Handy–Bessis bounds for the potential 2/r − r + 0.25r² (three dimensions, ℓ = 0)

A particle in three dimensions has H = ½p² + V(r), with V = 2/r − r + 0.25r² and ħ = m = 1. Its angular momentum is ℓ = 0. Bound the lowest level of this sector, E₀.

Bounds, including derived ones, are rounded outwards (lower ones down, upper ones up). Widths and widening factors come from the printed numbers.

The reduced radial function u obeys −0.5u″ + Uu = Eu, with U = V, and vanishes at the origin like r. The lowest state has no node, so μₜ = ∫rᵗ Gu dr, with G = r, are the moments of a positive measure. For a test function Gh, (H − E)Gh = GR with
  R = −0.5h″ − r⁻¹h′ + (0.25r² − r + 2r⁻¹ − E)h.
At E = E₀, ∫GRu dr = 0. Taking h = rᵗ gives
  0.25μₜ₊₂ − μₜ₊₁ − Eμₜ + 2μₜ₋₁ − 0.5t(t + 1)μₜ₋₂ = 0
With μ₀ = 1, in terms of E, μ₁ and μ₋₁,
  μ₂ = 4E + 4μ₁ − 8μ₋₁
  μ₃ = −8 + 16E + 16μ₁ + 4Eμ₁ − 28μ₋₁
  μ₄ = −20 + 64E + 16E² + 56μ₁ + 32Eμ₁ − 112μ₋₁ − 32Eμ₋₁
  μ₅ = −80 + 192E + 128E² + 216μ₁ + 192Eμ₁ + 16E²μ₁ − 384μ₋₁ − 240Eμ₋₁

Their Hankel matrix must be positive, also when weighted by r⁻¹. For instance,
  μ₂ − μ₁² = 4E + 4μ₁ − 8μ₋₁ − μ₁² ≥ 0
  μ₁μ₃ − μ₂² = −16E² − 8μ₁ − 16Eμ₁ + 64Eμ₋₁ + 4Eμ₁² + 36μ₁μ₋₁ − 64μ₋₁² ≥ 0
Where that fails, some h has R > 0, which the integral above forbids at E₀. At E = 0,
  h = r⁴ − 100r² + 300r + 600
  h′ = 4r³ − 200r + 300
  h″ = 12r² − 200
  R = 0.25r⁶ − r⁵ − 25r⁴ + 177r³ − 160r² − 800r + 900 + 900r⁻¹
R is positive for r > 0, with minimum 11 at r ≈ 2.57. As h > 0 too, the local energy E + R/h exceeds E, and E₀ > 0 (Barta).
At E = 0.8,
  h = r⁴ − 20r³ + 140r² − 384r + 300
  h′ = 4r³ − 60r² + 280r − 384
  h″ = 12r² − 120r + 280
  R = 0.25r⁶ − 6r⁵ + 54.2r⁴ − 218r³ + 297r² + 407.2r − 1428 + 984r⁻¹
R is positive for r > 0, with minimum 0.51 at r ≈ 4.26. Here h changes sign at r ≈ 1.27 and 4.73. Kept only where h < 0, so that hR < 0, the test function is a trial state of energy below E, so E₀ < 0.8.
The table has the best bounds found as more moments are used, each with an exactly checked h. Diagonalization guides the search for E. The interval's width is relative to the first excitation energy in this sector, E₁ − E₀ ≈ 0.906.

moments up to | matrix size | E₀ | width | seconds
r² | 2 | ≥ −0.15 | — | 0.02
r⁴ | 3 | ≥ −0.01 | — | 0.03
r⁶ | 4 | [0.11, 0.68] | 0.63 | 0.04
r⁸ | 5 | [0.259, 0.44] | 0.20 | 0.05
r¹⁰ | 6 | [0.267, 0.314] | 0.052 | 0.05
r¹² | 7 | [0.2987, 0.314] | 0.017 | 0.06
r¹⁴ | 8 | [0.2998, 0.3038] | 0.0044 | 0.07
r¹⁶ | 9 | [0.30183, 0.30267] | 9.3×10⁻⁴ | 0.09
r²⁰ | 11 | [0.302220, 0.302265] | 5.0×10⁻⁵ | 0.1
r²⁴ | 13 | [0.3022551, 0.3022572] | 2.3×10⁻⁶ | 0.2
r²⁸ | 15 | [0.302256274, 0.30225635] | 8.4×10⁻⁸ | 0.3

With moments up to r¹⁰: leaving out the matrix weighted by r⁻¹ widens the interval to [−1.22, 1.18], by a factor of 51. Any positive factor may multiply both the measure and the test function, which changes the recursion. With moments up to r¹⁰, and factors scaled to the diagonalized state's size:

factor | E₀ | width
exp(−0.2r) | [0.281, 0.321] | 0.044
exp(−0.6r) | [0.295, 0.333] | 0.042
exp(−1.4r) | [0.286, 0.312] | 0.029
exp(−0.04r²) | [0.290, 0.314] | 0.026
exp(−0.1r²) | [0.3011, 0.309] | 0.0087
exp(−0.2r²) | [0.3016, 0.30240] | 8.8×10⁻⁴

With the factor exp(−0.2r²),
  R = −0.5h″ + (0.4r − r⁻¹)h′ + (0.17r² − r + 0.6 + 2r⁻¹ − E)h
  0.17μₜ₊₂ − μₜ₊₁ + [0.2(2t + 3) − E]μₜ + 2μₜ₋₁ − 0.5t(t + 1)μₜ₋₂ = 0
At E = 0.301,
  h = r⁶ − 13.8r⁵ + 58r⁴ − 91r³ + 211r² + 76.6
  h′ = 6r⁵ − 69r⁴ + 232r³ − 273r² + 422r
  h″ = 30r⁴ − 276r³ + 696r² − 546r + 422
  R = 0.17r⁸ − 3.346r⁷ + 26.359r⁶ − 103.1962r⁵ + 188.412r⁴ − 24.409r³ − 517.089r² + 891.4r − 610.0966 + 153.2r⁻¹
R is positive for r > 0, with minimum 0.11 at r ≈ 1.87. Also h > 0, so E₀ > 0.301.
At E = 0.312,
  h = r⁴ − 7r³ + 9r² − 17r + 3.5
  h′ = 4r³ − 21r² + 18r − 17
  h″ = 12r² − 42r + 18
  R = 0.17r⁶ − 2.19r⁵ + 10.418r⁴ − 20.306r³ + 3.387r² + 44.804r − 59.992 + 24r⁻¹
R is positive for r > 0, with minimum 0.087 at r ≈ 2.40. Here h changes sign at r ≈ 0.229 and 5.95, so E₀ < 0.312.

moments up to | E₀ with this factor | width | seconds
r² | ≥ −0.25 | — | 0.02
r⁴ | [0.24, 0.97] | 0.81 | 0.04
r⁶ | [0.255, 0.310] | 0.061 | 0.04
r⁸ | [0.3012, 0.309] | 0.0086 | 0.05
r¹⁰ | [0.3016, 0.30240] | 8.8×10⁻⁴ | 0.05
r¹² | [0.302240, 0.30231] | 7.7×10⁻⁵ | 0.06
r¹⁴ | [0.3022522, 0.3022578] | 6.2×10⁻⁶ | 0.08
r¹⁶ | [0.30225615, 0.30225659] | 4.9×10⁻⁷ | 0.09
r²⁰ | [0.302256287, 0.302256290] | 3.3×10⁻⁹ | 0.1

Let E* be the lowest level for ℓ = 1. With test functions r² exp(−0.2r²) h,
  R = −0.5h″ + (0.4r − 2r⁻¹)h′ + (0.17r² − r + 1 + 2r⁻¹ − E)h
  0.17μₜ₊₂ − μₜ₊₁ + [0.2(2t + 5) − E]μₜ + 2μₜ₋₁ − 0.5t(t + 3)μₜ₋₂ = 0
  μ₂ = (−100 + 100E + 100μ₁ − 200μ₋₁)/17
  μ₃ = (−13400 + 10000E + 7620μ₁ + 1700Eμ₁ − 16600μ₋₁)/289
  μ₄ = (−889500 + 524000E + 170000E² + 398200μ₁ + 340000Eμ₁ − 1048000μ₋₁ − 340000Eμ₋₁)/4913
At E = 0.43,
  h = r⁴ − 20r³ + 120r² − 100r + 130
  h′ = 4r³ − 60r² + 240r − 100
  h″ = 12r² − 120r + 240
  R = 0.17r⁶ − 4.4r⁵ + 42.57r⁴ − 170.4r³ + 232.5r² + 193r − 725.9 + 460r⁻¹
R is positive for r > 0, with minimum 1.0 at r ≈ 3.01. Also h > 0, so E* > 0.43.
At E = 0.48,
  h = r⁴ − 4r³ − 6.4r² − 20r − 11.5
  h′ = 4r³ − 12r² − 12.8r − 20
  h″ = 12r² − 24r − 12.8
  R = 0.17r⁶ − 1.68r⁵ + 5.032r⁴ − 1.88r³ − 12.403r² + 16.3r − 13.98 + 17r⁻¹
R is positive for r > 0, with minimum 0.066 at r ≈ 2.08. Here h changes sign at r ≈ 5.77, so E* < 0.48.
Moments up to r²⁰ put E* in [0.466604557, 0.466604559], and E* − E₀ in [0.164348267, 0.164348272].